A particle in a wavy disc with the harmonics 1, 3 and 4

A hard wall follows (1.5ρ cos t, ρ sin t), with ρ = 1 + 0.3 cos t − 0.1 cos 3t + 0.05 cos 4t. Bound the lowest eigenvalue λ of the continuum −∇² inside.

Bounds, including those on the sums u and v, are rounded outwards (lower ones down, upper ones up). Percentages come from the printed bounds.

The area is 1.576875π, so Faber–Krahn gives λ ≥ 3.667. In polar coordinates, these two sums solve −∇²ψ = k²ψ exactly, for k = 1.92 and 2.01:

u = J₀(1.92r) + 0.79 J₁(1.92r) cos θ + 0.66 J₂(1.92r) cos 2θ − 0.4 J₃(1.92r) cos 3θ + 1.4 J₄(1.92r) cos 4θ − 1.2 J₅(1.92r) cos 5θ
v = J₀(2.01r) + J₁(2.01r) cos θ + 0.61 J₂(2.01r) cos 2θ − 0.12 J₃(2.01r) cos 3θ + 0.83 J₄(2.01r) cos 4θ − 0.49 J₅(2.01r) cos 5θ

Along the part of the wall that symmetry doesn't repeat, with each term rounded to three decimals and left out if that gives zero:

t | r, θ | u on the wall | v on the wall
0° | 1.875, 0.0° | −0.392 + 0.075 + 0.294 − 0.160 + 0.308 − 0.108 = 0.017 | −0.402 + 0.026 + 0.253 − 0.050 + 0.204 − 0.052 = −0.021
15° | 1.831, 10.1° | −0.382 + 0.102 + 0.283 − 0.134 + 0.220 − 0.062 = 0.027 | −0.398 + 0.061 + 0.247 − 0.042 + 0.147 − 0.030 = −0.015
30° | 1.719, 21.1° | −0.344 + 0.163 + 0.234 − 0.065 + 0.025 + 0.020 = 0.033 | −0.373 + 0.146 + 0.210 − 0.021 + 0.017 + 0.010 = −0.011
45° | 1.572, 33.7° | −0.266 + 0.219 + 0.123 + 0.024 − 0.132 + 0.052 = 0.020 | −0.309 + 0.231 + 0.114 + 0.008 − 0.090 + 0.026 = −0.020
60° | 1.403, 49.1° | −0.140 + 0.229 − 0.044 + 0.085 − 0.127 + 0.013 = 0.016 | −0.194 + 0.264 − 0.042 + 0.028 − 0.087 + 0.007 = −0.024
75° | 1.221, 68.1° | 0.031 + 0.157 − 0.201 + 0.069 + 0.004 − 0.017 = 0.043 | −0.026 + 0.189 − 0.194 + 0.023 + 0.002 − 0.008 = −0.014
90° | 1.050, 90.0° | 0.215 − 0.235 + 0.049 = 0.029 | 0.161 − 0.230 + 0.034 = −0.035
105° | 0.913, 111.9° | 0.368 − 0.171 − 0.140 − 0.034 + 0.001 + 0.004 = 0.028 | 0.320 − 0.217 − 0.138 − 0.011 + 0.001 + 0.002 = −0.043
120° | 0.831, 130.9° | 0.458 − 0.294 − 0.024 − 0.024 − 0.020 − 0.001 = 0.095 | 0.416 − 0.377 − 0.024 − 0.008 − 0.014 − 0.001 = −0.008
135° | 0.850, 146.3° | 0.437 − 0.377 + 0.067 − 0.006 − 0.016 − 0.003 = 0.102 | 0.393 − 0.481 + 0.067 − 0.002 − 0.011 − 0.002 = −0.036
150° | 0.996, 158.9° | 0.275 − 0.428 + 0.163 + 0.021 + 0.004 − 0.002 = 0.033 | 0.223 − 0.538 + 0.160 + 0.007 + 0.003 − 0.001 = −0.146
165° | 1.186, 169.9° | 0.068 − 0.423 + 0.254 + 0.061 + 0.057 + 0.010 = 0.027 | 0.011 − 0.515 + 0.245 + 0.020 + 0.040 + 0.005 = −0.194
180° | 1.275, 180.0° | −0.022 − 0.403 + 0.289 + 0.083 + 0.096 + 0.021 = 0.064 | −0.079 − 0.481 + 0.277 + 0.027 + 0.066 + 0.011 = −0.179

A fine grid with a bound on the second derivative proves u ≥ 0.013 and v ≤ −0.0050 on the whole wall. As v(0) = 1, a nodal domain of v lies inside, so λ ≤ 2.01² = 4.0401. If u were negative somewhere inside, that nodal domain would have the level 1.92², and so by Faber–Krahn an area of at least 1.568π. For r ≤ 0.15, |Jₘ(x)| ≤ (x/2)ᵐ/m! gives u ≥ J₀(0.288) − 0.121 > 0. The remaining area 1.554375π is too small. So u is positive, and by Barta λ ≥ 1.92² = 3.6864. Linear programs for the coefficients, which must leave a margin for the gaps in the grid, give:

highest order | lower | upper | gap/upper | time
0 | 1.64 | none found | – | 0.2 s
1 | 2.25 | 5.25 | 57% | 0.3 s
2 | 3.43 | 4.20 | 18% | 0.4 s
4 | 3.71 | 4.00 | 7.3% | 0.7 s
7 | 3.82 | 3.94 | 3.0% | 1.0 s
11 | 3.850 | 3.915 | 1.7% | 1.5 s
17 | 3.852 | 3.913 | 1.6% | 2.3 s

The best lower bound, 3.852, beats Faber–Krahn by 5.0%.